A one-dimensional cluster A₂B₂ with contact forces

The real line holds two bosons A of mass 1 and two bosons B of mass 3. H = Σpᵢ²/2mᵢ + Σgᵢⱼδ(xᵢ − xⱼ) over six pairs (ħ = 1), where g(AA) = −2, g(AB) = −2 and g(BB) = −3. Is A₂B₂ stable, and where is the bottom E of its spectrum?

Decimal bounds, including those on the margin of stability, are rounded outwards (lower ones down, upper ones up). Percentages come from the printed bounds.

A pair of reduced mass μ has the cusp exp(−κ|x|), with κ = −μg: κ(AA) = 2 × 1/2 = 1, κ(AB) = 2 × 3/4 = 3/2 and κ(BB) = 3 × 3/2 = 9/2. So A₂ is bound at −½ × 1 × 2 = −1, AB is bound at −½ × 3/2 × 2 = −3/2 and B₂ is bound at −½ × 9/2 × 3 = −27/4.

Hall–Post: the internal kinetic energy is the sum of the pairs' relative ones with weights (mᵢ + mⱼ)/8, and each weight divides that pair's energy. That gives E ≥ −1/(1/4) − 4 × (3/2)/(1/2) − (27/4)/(3/4) = −25.

Barta: E is at least the least Hψ/ψ of any positive ψ. The product ψ of the six cusps cancels every δ, and decays in each gap at the rate a = Σκ of the pairs spanning it. With vᵢ = −∂ᵢ ln ψ/mᵢ, the four orderings up to reflection have
ordering | a | v | Hψ/ψ = −Σ½mv² | probability
AABB | 4, 6, 15/2 | −4, −2, −1/2, 5/2 | −8 − 2 − 3/8 − 75/8 = −79/4 | 340/869
ABAB | 4, 17/2, 15/2 | −4, −3/2, 1, 5/2 | −8 − 27/8 − 1/2 − 75/8 = −85/4 | 240/869
ABBA | 4, 17/2, 4 | −4, −3/2, 3/2, 4 | −8 − 27/8 − 27/8 − 8 = −91/4 | 225/869
BAAB | 15/2, 17/2, 15/2 | −5/2, −1, 1, 5/2 | −75/8 − 1/2 − 1/2 − 75/8 = −79/4 | 64/869
The least value, in ABBA, proves E ≥ −91/4 = −22.7500. The probabilities go as 1/Πa, halved for ABBA and BAAB with no separate mirror image, and averaging gives E ≤ −72791/3476 ≤ −20.9410.

The v need not be a gradient. Squaring ∂ᵢ + mᵢvᵢ proves E ≥ −max Σ½mv² whenever the separation speeds of two neighbours, before and after their exchange, add up to at least −2g: 4 for AA, 4 for AB and 6 for BB. The optimum rounds to this, with v reversed and negated in mirror images.
ordering | v | Σ½mv²
AABB | −4.15, −2.15, −0.45, 2.55 | 20.98
ABAB | −3.92, −1.5, 0.8, 2.53 | 20.97955
ABBA | −3.77, −1.5, 1.5, 3.77 | 20.9629
BAAB | −2.58, −1, 1, 2.58 | 20.9692
In AABB, for instance, AA has 2 × 2 = 4, AB has 1.7 + 2.3 = 4 with ABAB and BB has 2 × 3 = 6. Hence E ≥ −20.98.

For an upper bound, let the rate in a gap depend freely on the two groups that it separates: a = 3.9 for A–AB₂, 7.6 for B–A₂B, 6.1 for A₂–B₂ and 8.4 for AB–AB.
ordering | probability, rounded to sum to 1 | v | Σ½mv² | contacts Σga
AABB | 0.3817 | −3.9, −2.2, −0.5, 38/15 | 20.03 | −7.8 − 12.2 − 22.8 = −42.8
ABAB | 0.2772 | −3.9, −1.5, 0.8, 38/15 | 20.93 | −7.8 − 16.8 − 15.2 = −39.8
ABBA | 0.2700 | −3.9, −1.5, 1.5, 3.9 | 21.96 | −7.8 − 25.2 − 7.8 = −40.8
BAAB | 0.0711 | −38/15, −0.8, 0.8, 38/15 | 19.89 | −15.2 − 16.8 − 15.2 = −47.2
The unrounded entries give E ≤ −20.9525, and sums of 3, 8 and 24 such functions, with identical particles told apart and then symmetrized, give −20.9587, −20.9630 and −20.9634 (0.89 s).

Against E ≤ −20.9634, relative gaps are 19% for Hall–Post, 8.5% for Barta and 0.052% for the unrounded v, whose bound is −20.9744 (9 ms). Uncertified, the optimum's multipliers (and the trial state) give probability 0.371 (0.377) to AABB, 0.278 (0.277) to ABAB and 0.280 (0.273) to ABBA, the trial state's three likeliest orderings, while ⟨δ⟩ is 2.16 (2.14) for AA, 2.77 (2.77) for AB and 5.16 (5.16) for BB.

The same bound on the fragments gives thresholds of −12 for A + AB₂, −31/4 for A₂ + B₂, at least −5.3394 for B + A₂B and −3 for AB + AB. So A₂B₂ is stable, by at least 8.9634 and at most 8.9744, against A + AB₂.